# Completing a square for each off-diagonal term: one C–C σ bond and one lone pair of thioacetone

Thioacetone (C₃H₆S, SMILES CC(C)=S, with its heavy atoms numbered from the left). Bond lengths in Å: C2–C3 1.49. We keep 4 electrons in 3 atom-centred combinations of RHF/6-31G* orbitals, and freeze the other 36. They are 1 = sp(C2→C3), 2 = sp(C3→C2), 3 = p(S).

H = Σ h_pq E_pq + ½ Σ (pq|rs) (E_pq E_rs − δ_qr E_ps), where E_pq = a†_p↑ a_q↑ + a†_p↓ a_q↓. It is defined by these rounded integrals, in units of 10 millihartree, with h_pq = h_qp and (pq|rs) = (qp|rs) = (rs|pq). Any others are zero.
h11 = −159, h22 = −139, h33 = −128, h12 = −50, h13 = −6, h23 = 2
(11|11) = 84, (11|22) = 51, (11|33) = 27, (22|22) = 79, (22|33) = 21, (33|33) = 47
(12|12) = 2
(11|12) = 2, (11|13) = −2, (22|12) = 2, (22|13) = −1, (33|13) = 1

Proved bounds are rounded outwards, the gaps between them come from the printed numbers, and a number after “at most” is rounded up. Means, estimates and other approximate numbers below are rounded one at a time, so a list of them can miss its exact total in the last digit, and one that shows as zero may just be small. The bounds and gains that are used to compare choices come from unrounded coefficients, so a proof with rounded ones can differ from them. Choices that are combined are tuned again together, so their gains do not simply add.

The aim is to bound the lowest energy E with two up and two down electrons from below, by using the Cauchy–Schwarz inequality to trade every term that moves electrons for terms that only count them.

## A trial state

H is small enough to diagonalize numerically, so we use the ground state and its energy to choose a short trial state, allowing up to nine configurations and 30 determinants in all. For an upper bound, mix these configurations, where |↑↓2⟩ means a†_1↑ a†_2↓ a†_3↑ a†_3↓ acting on the vacuum, and so on:
φ1 = |↑↓2⟩ − |↓↑2⟩
φ2 = |202⟩
φ3 = |022⟩
φ4 = |2↑↓⟩ − |2↓↑⟩
φ5 = |↑2↓⟩ − |↓2↑⟩
The determinant |↑↓2⟩ has the energy −159 − 139 − 2·128 + 47 + 51 + 2·27 + 2·21 = −360. By the Slater–Condon rules, the lower triangle of ⟨φi|H + 360|φj⟩ is
φ1: 4
φ2: −96, 25
φ3: −96, 2, 36
φ4: 16, 4, 0, 68
φ5: −4, 0, −14, 92, 86
Take ψ = 50 φ1 + 45 φ2 + 41 φ3 − 6 φ4 + 5 φ5. Then ⟨ψ|H + 360|ψ⟩ = −717501 and ⟨ψ|ψ⟩ = 8828, so E ≤ −360 − 717501/8828 ≤ −441.27.

## The terms to pay for

Write a1 = a_1↑ and b1 = a_1↓, x1 = a1†a1 and y1 = b1†b1 for their occupations, x1′ = 1 − x1, and so on. Let D be the part of H that is diagonal in these occupations. The ground state can be taken even or odd under reversing all spins. Then a term and its mirror image have the same mean, so we add their coefficients, and we average over each determinant and its mirror image. Measured from −360, D has the values
|↑↓2⟩ 0, |202⟩ 25, |2↑↓⟩ 34, |022⟩ 36, |↑2↓⟩ 43, |220⟩ 127

The amplitude of a single hop can depend on the other occupations. Wherever the hop can act, we can rewrite it by using x + x′ = 1 and the fixed numbers of electrons: the x′ add up to 1 and the y′ add up to 1. We choose the form whose pieces will be cheapest, which usually means factors that are rarely 1 in ψ:
a2†a1: −100 + 4 y1 + 4 y2 becomes −96 y1′ − 96 y2′ − 92 y3′
a3†a1: −12 − 4 y1 − 2 x2 − 2 y2 + 2 y3 becomes −14 y1′ − 16 y2′ − 20 y3′
a3†a2: 4 becomes 4 y1′ + 4 y2′ + 4 y3′

The rest of H is then Σ t (X + X†), with these terms.

| term | X | t | 2t ⟨X⟩ in ψ |
| --- | --- | --- | --- |
| 1 | a1†b2†b1a2 | 2 | 1.13 |
| 2 | a2†b2†b1a1 | 2 | 0.84 |
| 3 | y1′a2†a1 | −96 | −44.59 |
| 4 | y2′a2†a1 | −96 | −48.94 |
| 5 | y3′a2†a1 | −92 | −0.63 |
| 6 | y1′a3†a1 | −14 | −0.65 |
| 7 | y2′a3†a1 | −16 | −1.09 |
| 8 | y3′a3†a1 | −20 | 0.00 |
| 9 | y1′a3†a2 | 4 | −0.23 |
| 10 | y2′a3†a2 | 4 | −0.24 |
| 11 | y3′a3†a2 | 4 | 0.00 |

## Choosing how to factor each term

If X = ±A†B, and α and β are positive with αβ ≥ t², then
α A†A + β B†B + t (X + X†) = (αA ± tB)†(αA ± tB)/α + (β − t²/α) B†B ≥ 0.
So the term can be traded for −α A†A − β B†B, which is diagonal. In a state where these two have the means p and q, the best ratio is α/β = q/p, and the trade costs 2|t| √(pq). We want the factoring with the smallest pq, among those with at most two fermion operators in each factor. To estimate p and q, use ψ, adding 0.001 to the probability of every determinant, without normalizing again, so that none is free.

Term 1, a1†b2†b1a2:
(b2a1)†(b1a2): ⟨x1y2⟩ ≈ 0.294 and ⟨x2y1⟩ ≈ 0.294, which costs about 1.18
−(b1†a1)†(b2†a2): ⟨x1y1′⟩ ≈ 0.288 and ⟨x2y2′⟩ ≈ 0.289, which costs about 1.15
(a2†a1)†(b2†b1): ⟨x1x2′⟩ ≈ 0.520 and ⟨y1y2′⟩ ≈ 0.520, which costs about 2.08
(b1†b2)†(a1†a2): ⟨y1′y2⟩ ≈ 0.479 and ⟨x1′x2⟩ ≈ 0.479, which costs about 1.92
−(a2†b2)†(a1†b1): ⟨x2′y2⟩ ≈ 0.289 and ⟨x1′y1⟩ ≈ 0.288, which costs about 1.15
(a2†b1†)†(a1†b2†): ⟨x2′y1′⟩ ≈ 0.284 and ⟨x1′y2′⟩ ≈ 0.284, which costs about 1.14
Take (a2†b1†)†(a1†b2†).

Term 3, y1′a2†a1:
(b1†a2)†(b1†a1): ⟨x2y1′⟩ ≈ 0.19525 and ⟨x1y1′⟩ ≈ 0.28802, which costs about 45.53
−(a1†b1†)†(a2†b1†): ⟨x1′y1′⟩ ≈ 0.1914 and ⟨x2′y1′⟩ ≈ 0.2842, which costs about 44.78
(y1′)†(a2†a1): ⟨y1′⟩ ≈ 0.47944 and ⟨x1x2′⟩ ≈ 0.51965, which costs about 95.83
(a1†a2)†(y1′): ⟨x1′x2⟩ ≈ 0.47944 and ⟨y1′⟩ ≈ 0.47944, which costs about 92.05
Take −(a1†b1†)†(a2†b1†).

Term 4, y2′a2†a1:
(b2†a2)†(b2†a1): ⟨x2y2′⟩ ≈ 0.28927 and ⟨x1y2′⟩ ≈ 0.23546, which costs about 50.11
−(a1†b2†)†(a2†b2†): ⟨x1′y2′⟩ ≈ 0.2842 and ⟨x2′y2′⟩ ≈ 0.2304, which costs about 49.13
(y2′)†(a2†a1): ⟨y2′⟩ ≈ 0.51965 and ⟨x1x2′⟩ ≈ 0.51965, which costs about 99.77
(a1†a2)†(y2′): ⟨x1′x2⟩ ≈ 0.47944 and ⟨y2′⟩ ≈ 0.51965, which costs about 95.83
Take −(a1†b2†)†(a2†b2†).

Term 5, y3′a2†a1:
(b3†a2)†(b3†a1): ⟨x2y3′⟩ ≈ 0.0048 and ⟨x1y3′⟩ ≈ 0.0061, which costs about 1.00
−(a1†b3†)†(a2†b3†): ⟨x1′y3′⟩ ≈ 0.0038 and ⟨x2′y3′⟩ ≈ 0.0051, which costs about 0.81
(y3′)†(a2†a1): ⟨y3′⟩ ≈ 0.0099 and ⟨x1x2′⟩ ≈ 0.5197, which costs about 13.20
(a1†a2)†(y3′): ⟨x1′x2⟩ ≈ 0.4794 and ⟨y3′⟩ ≈ 0.0099, which costs about 12.68
Take −(a1†b3†)†(a2†b3†).

Term 6, y1′a3†a1:
(b1†a3)†(b1†a1): ⟨x3y1′⟩ ≈ 0.4756 and ⟨x1y1′⟩ ≈ 0.2880, which costs about 10.36
−(a1†b1†)†(a3†b1†): ⟨x1′y1′⟩ ≈ 0.1914 and ⟨x3′y1′⟩ ≈ 0.0038, which costs about 0.76
(y1′)†(a3†a1): ⟨y1′⟩ ≈ 0.4794 and ⟨x1x3′⟩ ≈ 0.0099, which costs about 1.93
(a1†a3)†(y1′): ⟨x1′x3⟩ ≈ 0.4794 and ⟨y1′⟩ ≈ 0.4794, which costs about 13.42
Take −(a1†b1†)†(a3†b1†).

## Balancing the squares

Factor the other terms by the same rule. The bound will be the lowest value of what is left of D, so no determinant may be lowered too far. Each proof is tuned with a small margin for rounding and a slight preference for small α and β, which can lower its bound a little. With the ratios that suit ψ, |↑↓2⟩ would be left at about −85.9. Shifting the ratios numerically, to make the lowest value as high as possible, gives these.

| term | t | X | α A†A | β B†B | slack in ψ |
| --- | --- | --- | --- | --- | --- |
| 1 | 2 | (a2†b1†)†(a1†b2†) | 2 x2′y1′ | 2 x1′y2′ | 2.27 |
| 2 | 2 | (a1†b1†)†(a2†b2†) | 2.17 x1′y1′ | 1.85 x2′y2′ | 1.67 |
| 3 | −96 | −(a1†b1†)†(a2†b1†) | 117 x1′y1′ | 78.77 x2′y1′ | 0.00 |
| 4 | −96 | −(a1†b2†)†(a2†b2†) | 86.14 x1′y2′ | 107 x2′y2′ | 0.00 |
| 5 | −92 | −(a1†b3†)†(a2†b3†) | 106 x1′y3′ | 79.85 x2′y3′ | 0.00 |
| 6 | −14 | −(a1†b1†)†(a3†b1†) | 1.82 x1′y1′ | 108 x3′y1′ | 0.00 |
| 7 | −16 | −(a1†b2†)†(a3†b2†) | 1.99 x1′y2′ | 129 x3′y2′ | 0.00 |
| 8 | −20 | −(a1†b3†)†(a3†b3†) | 3.54 x1′y3′ | 113 x3′y3′ | 0.01 |
| 9 | 4 | −(a2†b1†)†(a3†b1†) | 0.44 x2′y1′ | 37 x3′y1′ | 0.00 |
| 10 | 4 | −(a2†b2†)†(a3†b2†) | 0.58 x2′y2′ | 28 x3′y2′ | 0.00 |
| 11 | 4 | −(a2†b3†)†(a3†b3†) | 0.62 x2′y3′ | 26 x3′y3′ | 0.00 |

What is left of D is
|↑↓2⟩ −85.67, |202⟩ −84.43, |2↑↓⟩ −84.735, |022⟩ −84.99, |↑2↓⟩ −84.27, |220⟩ −12
Its lowest value gives E ≥ −360 − 85.67 = −445.67. That is at most 4.40 below the upper bound. The slacks in the table account for 3.95, and determinants that are left above the lowest for 0.43. Rounding accounts for the remaining 0.02.

## Looking for better squares

No ratios can do much better with these squares, because they can't rule out a mixture of determinants with about these probabilities, each including its mirror image, in which the terms lower the energy by as much as the squares allow:
|↑↓2⟩ 0.569, |202⟩ 0.225, |2↑↓⟩ 0.0086, |022⟩ 0.191, |↑2↓⟩ 0.0063, |220⟩ 0.000043
These are rounded, and any under 0.000001 are left out, so they may not add up to exactly 1.

A new square can help only if it rules that mixture out.
- Another factoring can help only if its pq is smaller for the mixture.
- Putting 1 = a†a + aa† between A† and B, for any spin orbital, gives factors with one more fermion operator, which lower fewer determinants.
- A square of two products lets its term lower the energy, whatever its sign in ψ. If the term doesn't really lower the energy, add a third product that cancels the other two on ψ. Its cross terms change other terms' coefficients.

For each term, we scan all the other factorings, and all the ways to insert 1 just once in its present factoring, to find which cost least for the mixture. We also scan the terms' factors for a third product that cancels well. The candidates are the most promising few of each kind, judged by their costs and by the terms' signs in ψ.

With the best unrounded ratios, the squares so far give about −445.23. Here are the candidates that the scan picks, with costs from the unrounded probabilities, and each with the rise from that when all the ratios are balanced again (computed, not proved).
1. Square a2†b1† + a1†b2† + 2.4 a1†b1† for term 1. That term's full cost for the mixture is 1.14, and it contributes 1.13 in ψ. Rise: 2.26.
2. Factor some of term 2 as −(b1†a2)†(b2†a1). Its cost for the mixture goes from 0.83 to 0.84. Rise: 0.00.
3. Square a1†b1† + a2†b1† − 0.18 a1†b2† for term 3. That term's full cost for the mixture is 44.72, and it contributes −44.59 in ψ. Rise: 0.00.
4. Square a1†b2† + a2†b2† + 0.12 a1†b1† for term 4. That term's full cost for the mixture is 48.62, and it contributes −48.94 in ψ. Rise: 1.64.
5. Factor some of term 5 as (b3†a2)†(b3†a1). Its cost for the mixture goes from 0.68 to 0.69. Rise: 0.00.
We add them in turn, largest rise first, and keep up to four that each gain more than 0.03 plus 6% of the gap to the upper bound, both alone and on top of those already kept. If together they close less than 15% of that gap, we keep none.
Take candidates 1 and 4, for a bound of about −441.30.

We scan again, and try five candidates, but none raises the bound by as much as 0.01 (computed, not proved).

## The improved proof

With |A|² = A†A, subtract
3.4|a2†b1† + a1†b2† + 2.4 a1†b1†|², which takes 3.4 x2′y1′ + 3.4 x1′y2′ + 19.584 x1′y1′ from D
67.5|a1†b2† + a2†b2† + 0.12 a1†b1†|², which takes 67.5 x1′y2′ + 67.5 x2′y2′ + 0.972 x1′y1′ from D
That leaves t = −1.4 for term 1, t = −6.1 for term 2, t = −71.58 for term 3 and t = −28.5 for term 4.

| term | t | X | α A†A | β B†B | slack in ψ |
| --- | --- | --- | --- | --- | --- |
| 1 | −1.4 | (a2†b1†)†(a1†b2†) | 1.4 x2′y1′ | 1.4 x1′y2′ | 0.00 |
| 2 | −6.1 | (a1†b1†)†(a2†b2†) | 6.58 x1′y1′ | 5.66 x2′y2′ | 0.00 |
| 3 | −71.58 | −(a1†b1†)†(a2†b1†) | 88.1 x1′y1′ | 58.16 x2′y1′ | 0.00 |
| 4 | −28.5 | −(a1†b2†)†(a2†b2†) | 25 x1′y2′ | 32.5 x2′y2′ | 0.01 |
| 5 | −92 | −(a1†b3†)†(a2†b3†) | 106 x1′y3′ | 79.85 x2′y3′ | 0.00 |
| 6 | −14 | −(a1†b1†)†(a3†b1†) | 1.93 x1′y1′ | 102 x3′y1′ | 0.01 |
| 7 | −16 | −(a1†b2†)†(a3†b2†) | 2.09 x1′y2′ | 123 x3′y2′ | 0.01 |
| 8 | −20 | −(a1†b3†)†(a3†b3†) | 3.37 x1′y3′ | 119 x3′y3′ | 0.01 |
| 9 | 4 | −(a2†b1†)†(a3†b1†) | 0.46 x2′y1′ | 35 x3′y1′ | 0.00 |
| 10 | 4 | −(a2†b2†)†(a3†b2†) | 0.6 x2′y2′ | 27 x3′y2′ | 0.00 |
| 11 | 4 | −(a2†b3†)†(a3†b3†) | 0.6 x2′y3′ | 27 x3′y3′ | 0.00 |

What is left of D is
|↑↓2⟩ −81.405, |202⟩ −81.26, |2↑↓⟩ −81.225, |022⟩ −81.166, |↑2↓⟩ −80.185, |220⟩ −19
Its lowest value gives E ≥ −360 − 81.405 = −441.405. That is at most 0.14 below the upper bound. The slacks in the table account for 0.04, the squares of three products for 0.00, and determinants that are left above the lowest for 0.09. Rounding accounts for the remaining 0.01.

## Result

So, rounding outwards, −441.41 ≤ E ≤ −441.27 is proved for this Hamiltonian. The window is 0.14 wide (about 1.4 millihartree), against the 81.27 by which the upper bound lies below the lowest determinant. Diagonalizing in floating point gives E ≈ −441.30, which isn't part of the proof.

# The same method for one C–C σ bond and one lone pair of thioacetone with its C2–C3 bond stretched to 1.95 Å

Thioacetone (C₃H₆S, SMILES CC(C)=S, with its heavy atoms numbered from the left), with its C2–C3 bond stretched from 1.49 to 1.95 Å. We keep 4 electrons in 3 atom-centred combinations of RHF/6-31G* orbitals, and freeze the other 36. They are 1 = sp(C2→C3), 2 = sp(C3→C2), 3 = p(S).

H = Σ h_pq E_pq + ½ Σ (pq|rs) (E_pq E_rs − δ_qr E_ps), where E_pq = a†_p↑ a_q↑ + a†_p↓ a_q↓. It is defined by these rounded integrals, in units of 10 millihartree, with h_pq = h_qp and (pq|rs) = (qp|rs) = (rs|pq). Any others are zero.
h11 = −147, h22 = −120, h33 = −126, h12 = −24, h13 = −7, h23 = 1
(11|11) = 74, (11|22) = 39, (11|33) = 27, (22|22) = 68, (22|33) = 18, (33|33) = 47
(12|12) = 1
(11|13) = −1, (22|13) = −1, (33|13) = 1

The aim is to bound the lowest energy E with two up and two down electrons from below, by using the Cauchy–Schwarz inequality to trade every term that moves electrons for terms that only count them.

## A trial state

H is small enough to diagonalize numerically, so we use the ground state and its energy to choose a short trial state, allowing up to nine configurations and 30 determinants in all. For an upper bound, mix these configurations, where |↑↓2⟩ means a†_1↑ a†_2↓ a†_3↑ a†_3↓ acting on the vacuum, and so on:
φ1 = |↑↓2⟩ − |↓↑2⟩
φ2 = |202⟩
φ3 = |022⟩
φ4 = |2↑↓⟩ − |2↓↑⟩
φ5 = |↑2↓⟩ − |↓2↑⟩
The determinant |↑↓2⟩ has the energy −147 − 120 − 2·126 + 47 + 39 + 2·27 + 2·18 = −343. By the Slater–Condon rules, the lower triangle of ⟨φi|H + 343|φj⟩ is
φ1: 2
φ2: −48, 26
φ3: −48, 1, 38
φ4: 16, 2, 0, 52
φ5: −2, 0, −16, 48, 76
Take ψ = 50 φ1 + 39 φ2 + 34 φ3 − 10 φ4 + 8 φ5. Then ⟨ψ|H + 343|ψ⟩ = −284754 and ⟨ψ|ψ⟩ = 8005, so E ≤ −343 − 284754/8005 ≤ −378.57.

## The terms to pay for

The ground state can be taken even or odd under reversing all spins. Then a term and its mirror image have the same mean, so we add their coefficients, and we average over each determinant and its mirror image. Measured from −343, D has the values
|↑↓2⟩ 0, |2↑↓⟩ 26, |202⟩ 26, |↑2↓⟩ 38, |022⟩ 38, |220⟩ 105

The amplitude of a single hop can depend on the other occupations. Wherever the hop can act, we can rewrite it by using x + x′ = 1 and the fixed numbers of electrons: the x′ add up to 1 and the y′ add up to 1. We choose the form whose pieces will be cheapest, which usually means factors that are rarely 1 in ψ:
a2†a1: −48 becomes −48 y1′ − 48 y2′ − 48 y3′
a3†a1: −14 − 2 y1 − 2 x2 − 2 y2 + 2 y3 becomes −16 y1′ − 16 y2′ − 20 y3′
a3†a2: 2 becomes 2 y1′ + 2 y1

The rest of H is then Σ t (X + X†), with these terms.

| term | X | t | 2t ⟨X⟩ in ψ |
| --- | --- | --- | --- |
| 1 | a1†b2†b1a2 | 1 | 0.62 |
| 2 | a2†b2†b1a1 | 1 | 0.33 |
| 3 | y1′a2†a1 | −48 | −20.39 |
| 4 | y2′a2†a1 | −48 | −23.39 |
| 5 | y3′a2†a1 | −48 | −0.96 |
| 6 | y1′a3†a1 | −16 | −1.09 |
| 7 | y2′a3†a1 | −16 | −2.00 |
| 8 | y3′a3†a1 | −20 | 0.00 |
| 9 | y1a3†a2 | 2 | −0.19 |
| 10 | y1′a3†a2 | 2 | −0.20 |

## Choosing how to factor each term

Term 3, y1′a2†a1:
(b1†a2)†(b1†a1): ⟨x2y1′⟩ ≈ 0.1544 and ⟨x1y1′⟩ ≈ 0.3223, which costs about 21.42
−(a1†b1†)†(a2†b1†): ⟨x1′y1′⟩ ≈ 0.1454 and ⟨x2′y1′⟩ ≈ 0.3133, which costs about 20.49
(y1′)†(a2†a1): ⟨y1′⟩ ≈ 0.4677 and ⟨x1x2′⟩ ≈ 0.5178, which costs about 47.24
(a1†a2)†(y1′): ⟨x1′x2⟩ ≈ 0.4677 and ⟨y1′⟩ ≈ 0.4677, which costs about 44.90
Take −(a1†b1†)†(a2†b1†).

Term 4, y2′a2†a1:
(b2†a2)†(b2†a1): ⟨x2y2′⟩ ≈ 0.3268 and ⟨x1y2′⟩ ≈ 0.2045, which costs about 24.82
−(a1†b2†)†(a2†b2†): ⟨x1′y2′⟩ ≈ 0.3133 and ⟨x2′y2′⟩ ≈ 0.1910, which costs about 23.48
(y2′)†(a2†a1): ⟨y2′⟩ ≈ 0.5178 and ⟨x1x2′⟩ ≈ 0.5178, which costs about 49.71
(a1†a2)†(y2′): ⟨x1′x2⟩ ≈ 0.4677 and ⟨y2′⟩ ≈ 0.5178, which costs about 47.24
Take −(a1†b2†)†(a2†b2†).

Term 5, y3′a2†a1:
(b3†a2)†(b3†a1): ⟨x2y3′⟩ ≈ 0.0100 and ⟨x1y3′⟩ ≈ 0.0145, which costs about 1.16
−(a1†b3†)†(a2†b3†): ⟨x1′y3′⟩ ≈ 0.0090 and ⟨x2′y3′⟩ ≈ 0.0135, which costs about 1.06
(y3′)†(a2†a1): ⟨y3′⟩ ≈ 0.0235 and ⟨x1x2′⟩ ≈ 0.5178, which costs about 10.59
(a1†a2)†(y3′): ⟨x1′x2⟩ ≈ 0.4677 and ⟨y3′⟩ ≈ 0.0235, which costs about 10.06
Take −(a1†b3†)†(a2†b3†).

Term 6, y1′a3†a1:
(b1†a3)†(b1†a1): ⟨x3y1′⟩ ≈ 0.459 and ⟨x1y1′⟩ ≈ 0.322, which costs about 12.30
−(a1†b1†)†(a3†b1†): ⟨x1′y1′⟩ ≈ 0.145 and ⟨x3′y1′⟩ ≈ 0.009, which costs about 1.16
(y1′)†(a3†a1): ⟨y1′⟩ ≈ 0.4677 and ⟨x1x3′⟩ ≈ 0.0235, which costs about 3.35
(a1†a3)†(y1′): ⟨x1′x3⟩ ≈ 0.4677 and ⟨y1′⟩ ≈ 0.4677, which costs about 14.97
Take −(a1†b1†)†(a3†b1†).

Term 7, y2′a3†a1:
(b2†a3)†(b2†a1): ⟨x3y2′⟩ ≈ 0.5043 and ⟨x1y2′⟩ ≈ 0.2045, which costs about 10.28
−(a1†b2†)†(a3†b2†): ⟨x1′y2′⟩ ≈ 0.3133 and ⟨x3′y2′⟩ ≈ 0.0135, which costs about 2.08
(y2′)†(a3†a1): ⟨y2′⟩ ≈ 0.5178 and ⟨x1x3′⟩ ≈ 0.0235, which costs about 3.53
(a1†a3)†(y2′): ⟨x1′x3⟩ ≈ 0.4677 and ⟨y2′⟩ ≈ 0.5178, which costs about 15.75
Take −(a1†b2†)†(a3†b2†).

## Balancing the squares

Factor the other terms by the same rule. With the ratios that suit ψ, |↑↓2⟩ would be left at about −37.9. Shifting the ratios numerically, to make the lowest value as high as possible, gives these.

| term | t | X | α A†A | β B†B | slack in ψ |
| --- | --- | --- | --- | --- | --- |
| 1 | 1 | (a2†b1†)†(a1†b2†) | x2′y1′ | x1′y2′ | 1.25 |
| 2 | 1 | (a1†b1†)†(a2†b2†) | 1.13 x1′y1′ | 0.89 x2′y2′ | 0.66 |
| 3 | −48 | −(a1†b1†)†(a2†b1†) | 70.7 x1′y1′ | 32.59 x2′y1′ | 0.00 |
| 4 | −48 | −(a1†b2†)†(a2†b2†) | 37.11 x1′y2′ | 62.1 x2′y2′ | 0.00 |
| 5 | −48 | −(a1†b3†)†(a2†b3†) | 62.5 x1′y3′ | 36.87 x2′y3′ | 0.00 |
| 6 | −16 | −(a1†b1†)†(a3†b1†) | 3.56 x1′y1′ | 72 x3′y1′ | 0.00 |
| 7 | −16 | −(a1†b2†)†(a3†b2†) | 3.15 x1′y2′ | 81.5 x3′y2′ | 0.00 |
| 8 | −20 | −(a1†b3†)†(a3†b3†) | 2.99 x1′y3′ | 134 x3′y3′ | 0.02 |
| 9 | 2 | −(a2†b1)†(a3†b1) | 0.5 x2′y1 | 8.1 x3′y1 | 0.01 |
| 10 | 2 | −(a2†b1†)†(a3†b1†) | 0.31 x2′y1′ | 13 x3′y1′ | 0.00 |

What is left of D is
|↑↓2⟩ −37.58, |2↑↓⟩ −37.485, |202⟩ −37.49, |↑2↓⟩ −37.245, |022⟩ −37.39, |220⟩ −37.1
Its lowest value gives E ≥ −343 − 37.58 = −380.58. That is at most 2.01 below the upper bound. The slacks in the table account for 1.94, and determinants that are left above the lowest for 0.05. Rounding accounts for the remaining 0.02.

## Looking for better squares

No ratios can do much better with these squares, because they can't rule out a mixture of determinants with about these probabilities, each including its mirror image, in which the terms lower the energy by as much as the squares allow:
|↑↓2⟩ 0.629, |2↑↓⟩ 0.024, |202⟩ 0.188, |↑2↓⟩ 0.014, |022⟩ 0.144, |220⟩ 0.00016
These are rounded, and any under 0.000001 are left out, so they may not add up to exactly 1.

With the best unrounded ratios, the squares so far give about −380.52. Here are the candidates that the scan picks, with costs from the unrounded probabilities, and each with the rise from that when all the ratios are balanced again (computed, not proved).
1. Square a2†b1† + a1†b2† + 2.9 a1†b1† for term 1. That term's full cost for the mixture is 0.63, and it contributes 0.62 in ψ. Rise: 1.25.
2. Factor some of term 2 as −(b1†a2)†(b2†a1). Its cost for the mixture goes from 0.33 to 0.35. Rise: 0.00.
3. Square a1†b1† + a2†b1† − 0.32 a1†b2† for term 3. That term's full cost for the mixture is 20.47, and it contributes −20.39 in ψ. Rise: 0.00.
4. Square a1†b2† + a2†b2† + 0.32 a1†b1† for term 4. That term's full cost for the mixture is 23.33, and it contributes −23.39 in ψ. Rise: 0.65.
5. Factor some of term 5 as (b3†a2)†(b3†a1). Its cost for the mixture goes from 0.89 to 0.91. Rise: 0.00.
6. Insert y2 + y2′ in term 9, for −(a2†b2b1)†(a3†b2b1) − (a2†b2†b1)†(a3†b2†b1). Its cost for the mixture goes from 0.20 to 0.20. Rise: 0.00.
Take candidates 1 and 4, for a bound of about −378.61.

We scan again, and try six candidates, but none raises the bound by as much as 0.01 (computed, not proved).

## The improved proof

With |A|² = A†A, subtract
1.1|a2†b1† + a1†b2† + 2.9 a1†b1†|², which takes 1.1 x2′y1′ + 1.1 x1′y2′ + 9.251 x1′y1′ from D
36.7|a1†b2† + a2†b2† + 0.32 a1†b1†|², which takes 36.7 x1′y2′ + 36.7 x2′y2′ + 3.75808 x1′y1′ from D
That leaves t = −0.1 for term 1, t = −10.744 for term 2, t = −29.876 for term 3 and t = −11.3 for term 4.

| term | t | X | α A†A | β B†B | slack in ψ |
| --- | --- | --- | --- | --- | --- |
| 1 | −0.1 | (a2†b1†)†(a1†b2†) | 0.1 x2′y1′ | 0.1 x1′y2′ | 0.00 |
| 2 | −10.744 | (a1†b1†)†(a2†b2†) | 12.1 x1′y1′ | 9.54 x2′y2′ | 0.00 |
| 3 | −29.876 | −(a1†b1†)†(a2†b1†) | 44.5 x1′y1′ | 20.06 x2′y1′ | 0.00 |
| 4 | −11.3 | −(a1†b2†)†(a2†b2†) | 8.63 x1′y2′ | 14.8 x2′y2′ | 0.00 |
| 5 | −48 | −(a1†b3†)†(a2†b3†) | 62.7 x1′y3′ | 36.75 x2′y3′ | 0.00 |
| 6 | −16 | −(a1†b1†)†(a3†b1†) | 3.74 x1′y1′ | 68.5 x3′y1′ | 0.00 |
| 7 | −16 | −(a1†b2†)†(a3†b2†) | 3.28 x1′y2′ | 78.2 x3′y2′ | 0.00 |
| 8 | −20 | −(a1†b3†)†(a3†b3†) | 3.04 x1′y3′ | 132 x3′y3′ | 0.02 |
| 9 | 2 | −(a2†b1)†(a3†b1) | 0.53 x2′y1 | 7.6 x3′y1 | 0.01 |
| 10 | 2 | −(a2†b1†)†(a3†b1†) | 0.34 x2′y1′ | 12 x3′y1′ | 0.00 |

What is left of D is
|↑↓2⟩ −35.705, |2↑↓⟩ −35.54, |202⟩ −35.57, |↑2↓⟩ −35.12, |022⟩ −35.34908, |220⟩ −34.6
Its lowest value gives E ≥ −343 − 35.705 = −378.705. That is at most 0.14 below the upper bound. The slacks in the table account for 0.03, the squares of three products for 0.00, and determinants that are left above the lowest for 0.09. Rounding accounts for the remaining 0.02.

## Result

So, rounding outwards, −378.71 ≤ E ≤ −378.57 is proved for this Hamiltonian. The window is 0.14 wide (about 1.4 millihartree), against the 35.57 by which the upper bound lies below the lowest determinant. Diagonalizing in floating point gives E ≈ −378.60, which isn't part of the proof.

# The same method for one C–C σ bond and one lone pair of thioacetone with its C2–C3 bond stretched to 3.20 Å

Thioacetone (C₃H₆S, SMILES CC(C)=S, with its heavy atoms numbered from the left), with its C2–C3 bond stretched from 1.49 to 3.20 Å. We keep 4 electrons in 3 atom-centred combinations of RHF/6-31G* orbitals, and freeze the other 36. They are 1 = sp(C2→C3), 2 = p(C3→C2), 3 = p(S).

H = Σ h_pq E_pq + ½ Σ (pq|rs) (E_pq E_rs − δ_qr E_ps), where E_pq = a†_p↑ a_q↑ + a†_p↓ a_q↓. It is defined by these rounded integrals, in units of 10 millihartree, with h_pq = h_qp and (pq|rs) = (qp|rs) = (rs|pq). Any others are zero.
h11 = −135, h22 = −92, h33 = −119, h12 = −6, h13 = −8, h23 = 2
(11|11) = 64, (11|22) = 24, (11|33) = 25, (22|22) = 54, (22|33) = 14, (33|33) = 47
(12|12) = 1
(11|12) = −1, (22|12) = −1, (22|23) = 1, (33|12) = −1, (33|13) = 1

The aim is to bound the lowest energy E with two up and two down electrons from below, by using the Cauchy–Schwarz inequality to trade every term that moves electrons for terms that only count them.

## A trial state

H is small enough to diagonalize numerically, so we use the ground state and its energy to choose a short trial state, allowing up to nine configurations and 30 determinants in all. For an upper bound, mix these configurations, where |↑↓2⟩ means a†_1↑ a†_2↓ a†_3↑ a†_3↓ acting on the vacuum, and so on:
φ1 = |↑↓2⟩ − |↓↑2⟩
φ2 = |202⟩
φ3 = |2↑↓⟩ − |2↓↑⟩
φ4 = |022⟩
φ5 = |↑2↓⟩ − |↓2↑⟩
φ6 = |220⟩
The determinant |↑↓2⟩ has the energy −135 − 92 − 2·119 + 47 + 24 + 2·25 + 2·14 = −316. By the Slater–Condon rules, the lower triangle of ⟨φi|H + 316|φj⟩ is
φ1: 2
φ2: −18, 19
φ3: 14, 4, 20
φ4: −18, 1, 0, 51
φ5: −6, 0, 18, −14, 64
φ6: 0, 0, 6, 0, −16, 74
Take ψ = 50 φ1 + 32 φ2 − 24 φ3 + 16 φ4 + 12 φ5 + 4 φ6. Then ⟨ψ|H + 316|ψ⟩ = −91320 and ⟨ψ|ψ⟩ = 7736, so E ≤ −316 − 91320/7736 ≤ −327.80.

## The terms to pay for

The ground state can be taken even or odd under reversing all spins. Then a term and its mirror image have the same mean, so we add their coefficients, and we average over each determinant and its mirror image. Measured from −316, D has the values
|↑↓2⟩ 0, |2↑↓⟩ 10, |202⟩ 19, |↑2↓⟩ 32, |022⟩ 51, |220⟩ 74

The amplitude of a single hop can depend on the other occupations. Wherever the hop can act, we can rewrite it by using x + x′ = 1 and the fixed numbers of electrons: the x′ add up to 1 and the y′ add up to 1. We choose the form whose pieces will be cheapest, which usually means factors that are rarely 1 in ψ:
a2†a1: −12 − 2 y1 − 2 y2 − 2 x3 − 2 y3 becomes −18 y1′ − 18 y2′ − 18 y3′
a3†a1: −16 + 2 y3 becomes −14 y1′ − 14 y2′ − 16 y3′
a3†a2: 4 + 2 y2 becomes 6 y1′ + 4 y2′ + 6 y3′

The rest of H is then Σ t (X + X†), with these terms.

| term | X | t | 2t ⟨X⟩ in ψ |
| --- | --- | --- | --- |
| 1 | a1†b2†b1a2 | 1 | 0.65 |
| 2 | a2†b2†b1a1 | 1 | 0.13 |
| 3 | y1′a2†a1 | −18 | −3.72 |
| 4 | y2′a2†a1 | −18 | −7.45 |
| 5 | y3′a2†a1 | −18 | −1.34 |
| 6 | y1′a3†a1 | −14 | −0.69 |
| 7 | y2′a3†a1 | −14 | −4.34 |
| 8 | y3′a3†a1 | −16 | −0.20 |
| 9 | y1′a3†a2 | 6 | −0.93 |
| 10 | y2′a3†a2 | 4 | −0.79 |
| 11 | y3′a3†a2 | 6 | −0.15 |

## Choosing how to factor each term

Term 3, y1′a2†a1:
(b1†a2)†(b1†a1): ⟨x2y1′⟩ ≈ 0.0537 and ⟨x1y1′⟩ ≈ 0.3438, which costs about 4.89
−(a1†b1†)†(a2†b1†): ⟨x1′y1′⟩ ≈ 0.034 and ⟨x2′y1′⟩ ≈ 0.324, which costs about 3.78
(y1′)†(a2†a1): ⟨y1′⟩ ≈ 0.378 and ⟨x1x2′⟩ ≈ 0.533, which costs about 16.16
(a1†a2)†(y1′): ⟨x1′x2⟩ ≈ 0.3779 and ⟨y1′⟩ ≈ 0.3779, which costs about 13.60
Take −(a1†b1†)†(a2†b1†).

Term 4, y2′a2†a1:
(b2†a2)†(b2†a1): ⟨x2y2′⟩ ≈ 0.3996 and ⟨x1y2′⟩ ≈ 0.2088, which costs about 10.40
−(a1†b2†)†(a2†b2†): ⟨x1′y2′⟩ ≈ 0.3242 and ⟨x2′y2′⟩ ≈ 0.1334, which costs about 7.49
(y2′)†(a2†a1): ⟨y2′⟩ ≈ 0.533 and ⟨x1x2′⟩ ≈ 0.533, which costs about 19.19
(a1†a2)†(y2′): ⟨x1′x2⟩ ≈ 0.378 and ⟨y2′⟩ ≈ 0.533, which costs about 16.16
Take −(a1†b2†)†(a2†b2†).

Term 5, y3′a2†a1:
(b3†a2)†(b3†a1): ⟨x2y3′⟩ ≈ 0.0227 and ⟨x1y3′⟩ ≈ 0.0785, which costs about 1.52
−(a1†b3†)†(a2†b3†): ⟨x1′y3′⟩ ≈ 0.0196 and ⟨x2′y3′⟩ ≈ 0.0755, which costs about 1.38
(y3′)†(a2†a1): ⟨y3′⟩ ≈ 0.098 and ⟨x1x2′⟩ ≈ 0.533, which costs about 8.23
(a1†a2)†(y3′): ⟨x1′x2⟩ ≈ 0.378 and ⟨y3′⟩ ≈ 0.098, which costs about 6.93
Take −(a1†b3†)†(a2†b3†).

Term 6, y1′a3†a1:
(b1†a3)†(b1†a1): ⟨x3y1′⟩ ≈ 0.358 and ⟨x1y1′⟩ ≈ 0.344, which costs about 9.83
−(a1†b1†)†(a3†b1†): ⟨x1′y1′⟩ ≈ 0.0341 and ⟨x3′y1′⟩ ≈ 0.0196, which costs about 0.72
(y1′)†(a3†a1): ⟨y1′⟩ ≈ 0.378 and ⟨x1x3′⟩ ≈ 0.098, which costs about 5.39
(a1†a3)†(y1′): ⟨x1′x3⟩ ≈ 0.378 and ⟨y1′⟩ ≈ 0.378, which costs about 10.58
Take −(a1†b1†)†(a3†b1†).

Term 7, y2′a3†a1:
(b2†a3)†(b2†a1): ⟨x3y2′⟩ ≈ 0.4575 and ⟨x1y2′⟩ ≈ 0.2088, which costs about 8.65
−(a1†b2†)†(a3†b2†): ⟨x1′y2′⟩ ≈ 0.3242 and ⟨x3′y2′⟩ ≈ 0.0755, which costs about 4.38
(y2′)†(a3†a1): ⟨y2′⟩ ≈ 0.533 and ⟨x1x3′⟩ ≈ 0.098, which costs about 6.40
(a1†a3)†(y2′): ⟨x1′x3⟩ ≈ 0.378 and ⟨y2′⟩ ≈ 0.533, which costs about 12.57
Take −(a1†b2†)†(a3†b2†).

## Balancing the squares

Factor the other terms by the same rule. With the ratios that suit ψ, |022⟩ would be left at about −17.1. Shifting the ratios numerically, to make the lowest value as high as possible, gives these.

| term | t | X | α A†A | β B†B | slack in ψ |
| --- | --- | --- | --- | --- | --- |
| 1 | 1 | (a2†b1†)†(a1†b2†) | x2′y1′ | x1′y2′ | 1.29 |
| 2 | 1 | (a1†b1†)†(a2†b2†) | 1.8 x1′y1′ | 0.56 x2′y2′ | 0.27 |
| 3 | −18 | −(a1†b1†)†(a2†b1†) | 53.3 x1′y1′ | 6.08 x2′y1′ | 0.01 |
| 4 | −18 | −(a1†b2†)†(a2†b2†) | 11.22 x1′y2′ | 28.9 x2′y2′ | 0.01 |
| 5 | −18 | −(a1†b3†)†(a2†b3†) | 36.5 x1′y3′ | 8.88 x2′y3′ | 0.00 |
| 6 | −14 | −(a1†b1†)†(a3†b1†) | 9.12 x1′y1′ | 21.5 x3′y1′ | 0.01 |
| 7 | −14 | −(a1†b2†)†(a3†b2†) | 6.27 x1′y2′ | 31.3 x3′y2′ | 0.01 |
| 8 | −16 | −(a1†b3†)†(a3†b3†) | 5.19 x1′y3′ | 49.4 x3′y3′ | 0.00 |
| 9 | 6 | −(a2†b1†)†(a3†b1†) | 1.32 x2′y1′ | 27.3 x3′y1′ | 0.00 |
| 10 | 4 | −(a2†b2†)†(a3†b2†) | 2.88 x2′y2′ | 5.57 x3′y2′ | 0.00 |
| 11 | 6 | −(a2†b3†)†(a3†b3†) | 0.96 x2′y3′ | 37.7 x3′y3′ | 0.00 |

What is left of D is
|↑↓2⟩ −13.445, |2↑↓⟩ −13.355, |202⟩ −13.34, |↑2↓⟩ −13.245, |022⟩ −13.22, |220⟩ −13.1
Its lowest value gives E ≥ −316 − 13.445 = −329.445. That is at most 1.65 below the upper bound. The slacks in the table account for 1.60, and determinants that are left above the lowest for 0.04. Rounding accounts for the remaining 0.01.

## Looking for better squares

No ratios can do much better with these squares, because they can't rule out a mixture of determinants with about these probabilities, each including its mirror image, in which the terms lower the energy by as much as the squares allow:
|↑↓2⟩ 0.667, |2↑↓⟩ 0.132, |202⟩ 0.129, |↑2↓⟩ 0.032, |022⟩ 0.038, |220⟩ 0.0017
These are rounded, and any under 0.000001 are left out, so they may not add up to exactly 1.

With the best unrounded ratios, the squares so far give about −329.40. Here are the candidates that the scan picks, with costs from the unrounded probabilities, and each with the rise from that when all the ratios are balanced again (computed, not proved).
1. Factor some of term 2 as −(b1†a2)†(b2†a1). Its cost for the mixture goes from 0.14 to 0.20. Rise: 0.00.
2. Square a1†b1† + a2†b1† − 0.68 a1†b2† for term 3. That term's full cost for the mixture is 4.05, and it contributes −3.72 in ψ. Rise: 0.00.
3. Square a1†b2† + a2†b2† + 1.1 a1†b1† for term 4. That term's full cost for the mixture is 7.46, and it contributes −7.45 in ψ. Rise: 0.27.
4. Factor some of term 5 as (b3†a2)†(b3†a1). Its cost for the mixture goes from 1.17 to 1.25. Rise: 0.00.
5. Square a1†b2† + a3†b2† + 0.81 a2†b2† for term 7. That term's full cost for the mixture is 4.16, and it contributes −4.34 in ψ. Rise: 0.00.
Take candidate 3, for a bound of about −329.13.

We scan again, and try five candidates, but none raises the bound by as much as 0.01 (computed, not proved).

## The improved proof

With |A|² = A†A, subtract
0.9|a1†b2† + a2†b2† + 1.1 a1†b1†|², which takes 0.9 x1′y2′ + 0.9 x2′y2′ + 1.089 x1′y1′ from D
That leaves t = 0.01 for term 2, t = −17.01 for term 3 and t = −17.1 for term 4.

| term | t | X | α A†A | β B†B | slack in ψ |
| --- | --- | --- | --- | --- | --- |
| 1 | 1 | (a2†b1†)†(a1†b2†) | x2′y1′ | x1′y2′ | 1.29 |
| 2 | 0.01 | (a1†b1†)†(a2†b2†) | 0.01 x1′y1′ | 0.01 x2′y2′ | 0.00 |
| 3 | −17.01 | −(a1†b1†)†(a2†b1†) | 53.2 x1′y1′ | 5.44 x2′y1′ | 0.00 |
| 4 | −17.1 | −(a1†b2†)†(a2†b2†) | 10.37 x1′y2′ | 28.2 x2′y2′ | 0.01 |
| 5 | −18 | −(a1†b3†)†(a2†b3†) | 37 x1′y3′ | 8.76 x2′y3′ | 0.00 |
| 6 | −14 | −(a1†b1†)†(a3†b1†) | 9.61 x1′y1′ | 20.4 x3′y1′ | 0.00 |
| 7 | −14 | −(a1†b2†)†(a3†b2†) | 6.31 x1′y2′ | 31.1 x3′y2′ | 0.01 |
| 8 | −16 | −(a1†b3†)†(a3†b3†) | 5.23 x1′y3′ | 49 x3′y3′ | 0.00 |
| 9 | 6 | −(a2†b1†)†(a3†b1†) | 1.32 x2′y1′ | 27.4 x3′y1′ | 0.01 |
| 10 | 4 | −(a2†b2†)†(a3†b2†) | 2.97 x2′y2′ | 5.39 x3′y2′ | 0.00 |
| 11 | 6 | −(a2†b3†)†(a3†b3†) | 0.96 x2′y3′ | 37.8 x3′y3′ | 0.00 |

What is left of D is
|↑↓2⟩ −13.17, |2↑↓⟩ −13.105, |202⟩ −13.08, |↑2↓⟩ −13.015, |022⟩ −12.909, |220⟩ −12.8
Its lowest value gives E ≥ −316 − 13.17 = −329.17. That is at most 1.37 below the upper bound. The slacks in the table account for 1.32, the squares of three products for 0.00, and determinants that are left above the lowest for 0.04. Rounding accounts for the remaining 0.01.

## Result

So −329.17 ≤ E ≤ −327.80 is proved for this Hamiltonian. The window is 1.37 wide (about 14 millihartree), against the 11.8 by which the upper bound lies below the lowest determinant. Diagonalizing in floating point gives E ≈ −327.81, which isn't part of the proof.